From D towards DQG, one inequality at a time: fulminic acid (HCNO) with N–O at 2.4 Å, (8e, 8o)

The model geometry is linear, with these bond lengths in Å: C–N 1.16; N–O 1.19; C–H 1.07. From there N–O is set to 2.4 Å, the pieces moving rigidly. H is the Coulomb Hamiltonian of 8 electrons in the 8 natural orbitals of a ¹A₁ CASSCF/cc-pVDZ solution, with 7 inner orbitals (5 a₁, 1 b₁, 1 b₂) kept full. This finite model is defined by its integrals in double precision, and its lower bounds say nothing about the continuum.

Orbitals (C2v labels; main atomic weights; outer means beyond the valence shells):
1 (a₁): σ(C–N); N 2s 60%, C 2p 26%
2 (a₁): σ(C–N, N–O); N 2p 70%, N 2s 15%
3 (b₁), 4 (b₂): π(C–N); N 2p 53%, C 2p 47%
5 (b₁), 6 (b₂): π*(C–N); C 2p 52%, N 2p 45%
7 (a₁): σ*(C–N); C 2s 31%, N 2p 23%, N 2s 12%, non-valence 18%
8 (a₁): partly outer σ

The determinant Φ with occupations |22220000⟩ lies at −167.5528 hartree. E is H's lowest singlet eigenvalue, in millihartree (mEh) from there, and −E will be called the correlation energy. Starting from the D lower bound, how much does each short violated inequality of type Q or G buy?

Energy bounds are rounded outwards (lower ones down, upper ones up). The gaps and percentages that follow come from the printed numbers.

⟨H⟩ is linear in the one- and two-electron density matrices (the moments), so its minimum under conditions that every state obeys is a lower bound, here certified in interval arithmetic. The minimizing moments are called the optimum. With annihilators a, occupations n = a†a and their total N, ⟨B†B⟩ ≥ 0 for any linear combination B of monomials aa (D), a†a† (Q) or a†a (G). The moments are spin-invariant, and obey the sum rules ⟨X(N − 8)⟩ = ⟨XS_z⟩ = 0 for X = 1 or a†a.

Full CI (492 ¹A₁ functions) gives a state Ψ with the leading weights |22220000⟩ 0.925, |22111100⟩ 0.017, |22022000⟩ 0.014, |22200200⟩ 0.014, |21121010⟩ 0.0043, |21210110⟩ 0.0043 and occupations 1.985, 1.977, 1.941, 1.941, 0.062, 0.062, 0.021, 0.013. Ψ proves E ≤ −152.50 and is numerically exact, so a lower bound's gap to that is its own slack. D gives E ≥ −4571.0, a gap of 2897% of the correlation energy, and DQG gives E ≥ −165.72 (8.7%, in 0.09 s). Each step below finds a few monomials that expose a violation in the last optimum, imposes the condition on all their combinations (a small block of its matrix), and minimizes again. Progress is given as a share of the way from D to DQG. Moments are uncertified, and those of the D optimum include the occupations 3.665, 3.661, 0.094, 0.094, 0.048, 0.048, 0.251, 0.141.

Step 1. The optimum violates G on orbitals 1 [σ(C–N)] and 2 [σ(C–N, N–O)]. Take B₁ = a†₂↑a₁↓ and B₂ = a†₁↑a₂↓.
rounded mean of | Ψ | D
B₁†B₁ = n₁↓(1−n₂↑) = n₁↓ − n₁↓n₂↑ | 0.010 | −1.160
B₂†B₂ = (1−n₁↑)n₂↓ = n₂↓ − n₁↑n₂↓ | 0.006 | −1.162
B₁†B₂ = a†₁↓a₂↑a†₁↑a₂↓ = −a†₁↑a†₁↓a₂↓a₂↑ | −0.002 | 4.038
The last column's −1.162 for B₂ is already impossible, and the cross term makes it worse. For B = B₁ − B₂, ⟨B†B⟩ = −1.160 − 1.162 − 2×4.038 = −10.398, against 0.020 in Ψ. Then E ≥ −3514.7, up by 1056.3, and 24% of the way.

Step 2. The optimum violates G on orbital 1 [σ(C–N)]. For B = a†₁↑a₁↓, B†B = (1−n₁↑)n₁↓ = n₁↓ − n₁↑n₁↓ has the mean 0.006 in Ψ, but −2.109 in that optimum. Then E ≥ −3242.8, up by 271.9, and 30% of the way.

Step 3. The optimum violates G on orbitals 1 [σ(C–N)] and 3 [π(C–N)]. For B = a†₁↑a₃↑, B†B = (1−n₁↑)n₃↑ = n₃↑ − n₁↑n₃↑ has the mean 0.007 in Ψ, but −0.905 in that optimum. Then E ≥ −3224.6, up by 18.2, and 31% of the way.

Step 4. The optimum violates G on orbitals 1 [σ(C–N)] and 4 [π(C–N)]. For B = a†₁↑a₄↑, B†B = (1−n₁↑)n₄↑ = n₄↑ − n₁↑n₄↑ has the mean 0.007 in Ψ, but −1.650 in that optimum. Then E ≥ −3043.4, up by 181.2, and 35% of the way.

Step 5. The optimum violates G on orbitals 1 [σ(C–N)] and 2 [σ(C–N, N–O)]. For B = a†₁↑a₂↑, B†B = (1−n₁↑)n₂↑ = n₂↑ − n₁↑n₂↑ has the mean 0.007 in Ψ, but −1.021 in that optimum. Then E ≥ −2898.2, up by 145.2, and 38% of the way.

Step 6. The optimum violates Q on orbital 2 [σ(C–N, N–O)]. For B = a†₂↑a†₂↓, B†B = (1−n₂↑)(1−n₂↓) = 1 − n₂↑ − n₂↓ + n₂↑n₂↓ has the mean 0.005 in Ψ, but −0.908 in that optimum. Then E ≥ −2816.5, up by 81.7, and 40% of the way.

Step 7. The optimum violates G on orbitals 1 [σ(C–N)], 2 [σ(C–N, N–O)], 3 [π(C–N)] and 5 [π*(C–N)]. Take B₁ = a†₃↓a₅↓ and B₂ = a†₁↑a₂↑.
rounded mean of | Ψ | after step 6
B₁†B₁ = (1−n₃↓)n₅↓ = n₅↓ − n₃↓n₅↓ | 0.028 | 0.037
B₂†B₂ = (1−n₁↑)n₂↑ = n₂↑ − n₁↑n₂↑ | 0.007 | 0.000
B₁†B₂ = a†₅↓a₃↓a†₁↑a₂↑ = a†₁↑a†₅↓a₃↓a₂↑ | 0.000 | −0.697
In the last column B₂ has a mean square of about zero, which by Cauchy–Schwarz leaves no room for such a cross term. For B = B₁ + B₂, ⟨B†B⟩ = 0.037 + 0.000 − 2×0.697 = −1.357, against 0.035 in Ψ. Then E ≥ −2788.7, up by 27.8, and 40% of the way.

Step 8. The optimum violates G on orbitals 1 [σ(C–N)], 2 [σ(C–N, N–O)], 4 [π(C–N)] and 6 [π*(C–N)]. Take B₁ = a†₁↑a₄↓ and B₂ = a†₂↑a₆↓.
rounded mean of | Ψ | after step 7
B₁†B₁ = (1−n₁↑)n₄↓ = n₄↓ − n₁↑n₄↓ | 0.005 | 0.002
B₂†B₂ = (1−n₂↑)n₆↓ = n₆↓ − n₂↑n₆↓ | 0.003 | −0.003
B₁†B₂ = a†₄↓a₁↑a†₂↑a₆↓ = −a†₂↑a†₄↓a₆↓a₁↑ | 0.000 | −1.366
The last column's −0.003 for B₂ is already impossible, and the cross term makes it worse. For B = B₁ + B₂, ⟨B†B⟩ = 0.002 − 0.003 − 2×1.366 = −2.733, against 0.008 in Ψ. Then E ≥ −2585.0, up by 203.7, and 45% of the way.

Step 9. The optimum violates G on orbitals 1 [σ(C–N)], 2 [σ(C–N, N–O)] and 3 [π(C–N)]. Take B₁ = a†₃↑a₂↓ and B₂ = a†₃↑a₁↓.
rounded mean of | Ψ | after step 8
B₁†B₁ = n₂↓(1−n₃↑) = n₂↓ − n₂↓n₃↑ | 0.027 | −0.092
B₂†B₂ = n₁↓(1−n₃↑) = n₁↓ − n₁↓n₃↑ | 0.028 | −0.254
B₁†B₂ = (1 − n₃↑)a†₂↓a₁↓ | 0.001 | −0.923
The last column's −0.254 for B₂ is already impossible, and the cross term makes it worse. For B = B₁ + B₂, ⟨B†B⟩ = −0.092 − 0.254 − 2×0.923 = −2.192, against 0.057 in Ψ. Then E ≥ −2539.8, up by 45.2, and 46% of the way.

Step 10. The optimum violates G on orbitals 1 [σ(C–N)] and 4 [π(C–N)]. Take B₁ = a†₄↓a₁↓ and B₂ = a†₁↑a₄↑.
rounded mean of | Ψ | after step 9
B₁†B₁ = n₁↓(1−n₄↓) = n₁↓ − n₁↓n₄↓ | 0.029 | 0.239
B₂†B₂ = (1−n₁↑)n₄↑ = n₄↑ − n₁↑n₄↑ | 0.007 | 0.000
B₁†B₂ = a†₁↓a₄↓a†₁↑a₄↑ = a†₁↑a†₁↓a₄↓a₄↑ | 0.003 | −0.890
In the last column B₂ has a mean square of about zero, which by Cauchy–Schwarz leaves no room for such a cross term. For B = B₁ + B₂, ⟨B†B⟩ = 0.239 + 0.000 − 2×0.890 = −1.541, against 0.042 in Ψ. Then E ≥ −2490.6, up by 49.2, and 47% of the way.

Some later steps, taken in the same way:
step | type | the block's lowest eigenvalue | E ≥ | of the way | gap over −E
15 | G | −0.68 | −2298.0 | 52% | 1407%
20 | G | −0.50 | −2199.7 | 54% | 1342%
30 | G | −0.26 | −1925.8 | 60% | 1163%
40 | Q | −0.25 | −1819.5 | 62% | 1093%

At step 10, withdrawing the block of step 1, 2, 3, 4, 5, 6, 7, 8, 9 or 10 would cost 243.3, 69.6, 240.1, under 0.1, under 0.1, under 0.1, 154.8, 269.2, 61.6 or 49.2 mEh. After step 40, the whole matrices still have an eigenvalue of −0.49 in Q and −2.8 in G.